A Delsarte–Yudin test of an eigenspace embedding of the Desargues graph as a ground state of −r on S³

N = 20 classical particles lie on the unit sphere in ℝ⁴, and r is the chord between two. The energy E sums −r over all 190 pairs, and E₀ is its minimum. The candidate is the vertices of the Desargues graph, which is distance-regular with intersection array {3, 2, 2, 1, 1; 1, 1, 2, 2, 3}, projected on the eigenspace 2 of its adjacency matrix and normalized.

Bounds are rounded outwards (lower ones down, upper ones up). Unlike other decimals, differences from a bound (also as percentages) use its printed value, and shares of the slack are rounded so that they add up.

A vertex has 3, 6, 6, 3, 1 others at graph distances 1, 2, 3, 4, 5. The eigenvalue equation for the inner products t_i at distance i reads 3t₁ = 2, 1 + 2t₂ = 2t₁, t₁ + 2t₃ = 2t₂, 2t₂ + t₄ = 2t₃, 2t₃ + t₅ = 2t₄, so they are 2/3, 1/6, −1/6, −2/3, −1. Their squares sum to 5 over all vertices, which confirms the dimension 20/5 = 4.

With t = x·y = 1 − r²/2, a pair has f(t) = −(2 − 2t)^(1/2). The zonal polynomials of S³ are P₁ = t, P₂ = (4t² − 1)/3, P₃ = 2t³ − t, P₄ = (16t⁴ − 12t² + 1)/5, P₅ = (16t⁵ − 16t³ + 3t)/3, … Decimals are calculated from unrounded values, and then rounded.
t | partners n | f | P₂ | P₃ | P₄ | P₅
−1 | 1 | −2 | 1 | −1 | 1 | −1
−2/3 | 3 | −1.825742 | 7/27 | 2/27 | −19/81 | 154/729
−1/6 | 6 | −1.527525 | −8/27 | 17/108 | 11/81 | −104/729
1/6 | 6 | −1.290994 | −8/27 | −17/108 | 11/81 | 104/729
2/3 | 3 | −0.8164966 | 7/27 | −2/27 | −19/81 | −154/729
So E/N = ½ Σ n f = −13.4189. The candidate's structure factors S_k = 1 + Σ n P_k are S₁ = 0, S₂ = 0, S₃ = 0, S₄ = 20/9, S₅ = 0, so it's a 3-design. Any configuration's S_k are sums of squares, and for h = Σ c_k P_k,
2E/N = 20c₀ − h(1) + Σ n (f − h) + Σ_(k≥1) c_k S_k.
A bound needs h ≤ f and c₁, c₂, … ≥ 0.

In an ideal 4-design, the 19 partners would have Σt = −1, Σt² = 4, Σt³ = −1, Σt⁴ = 3/2. Radau quadrature puts them at −1 and the roots of 6t² − 1, that is at −1, −0.4082, 0.4082, with weights 1, 9, 9. Let h touch f nearby. The divided differences of f at −1, −1/3, −1/3, 1/3, 1/3 are
order 0: −2, −1.632993, −1.632993, −1.154701, −1.154701
order 1: 0.5505103, 0.6123724, 0.7174389, 0.8660254
order 2: 0.09279327, 0.1575997, 0.2228797
order 3: 0.04860486, 0.09791993
order 4: 0.0369863
Newton's products expand as
t + 1 = 1 + P₁
(t + 1)(t + 1/3) = 7/12 + (4/3) P₁ + (3/4) P₂
(t + 1)(t + 1/3)² = 19/36 + (23/18) P₁ + (5/4) P₂ + (1/2) P₃
(t + 1)(t + 1/3)²(t − 1/3) = 31/216 + (14/27) P₁ + (35/48) P₂ + (2/3) P₃ + (5/16) P₄
So h = −1.3644 + 0.7555189 P₁ + 0.1573202 P₂ + 0.04895997 P₃ + 0.01155822 P₄. The slack f − h = (t + 1)(t + 1/3)²(t − 1/3)² f⁽⁵⁾(ξ)/120 is nonnegative, like every derivative of f. Hence E₀/N ≥ (20c₀ − h(1))/2 ≈ (20 × (−1.3644) − (−0.39104))/2, and
−13.4485 ≤ E₀/N ≤ −13.4189.

These bounds differ by 0.0296, which is 5.7% of the 0.517 saved over random positions. Of the slack, 3.2% comes from t = −2/3, 1.3% from t = −1/6, 2.4% from t = 1/6, 49.6% from t = 2/3 and 43.5% from S₄. The candidate is not a ground state: numerical descent reaches a verified E/N ≤ −13.4462, which is below the candidate's E/N by 0.0273, or 92% of the gap. So −13.4485 ≤ E₀/N ≤ −13.4462.

Lower degrees give −13.79 (degree 1, contacts at −0.053), −13.54 (degree 2, contacts at −1, 0.167) and −13.457 (degree 3, contacts at −0.558, 0.358).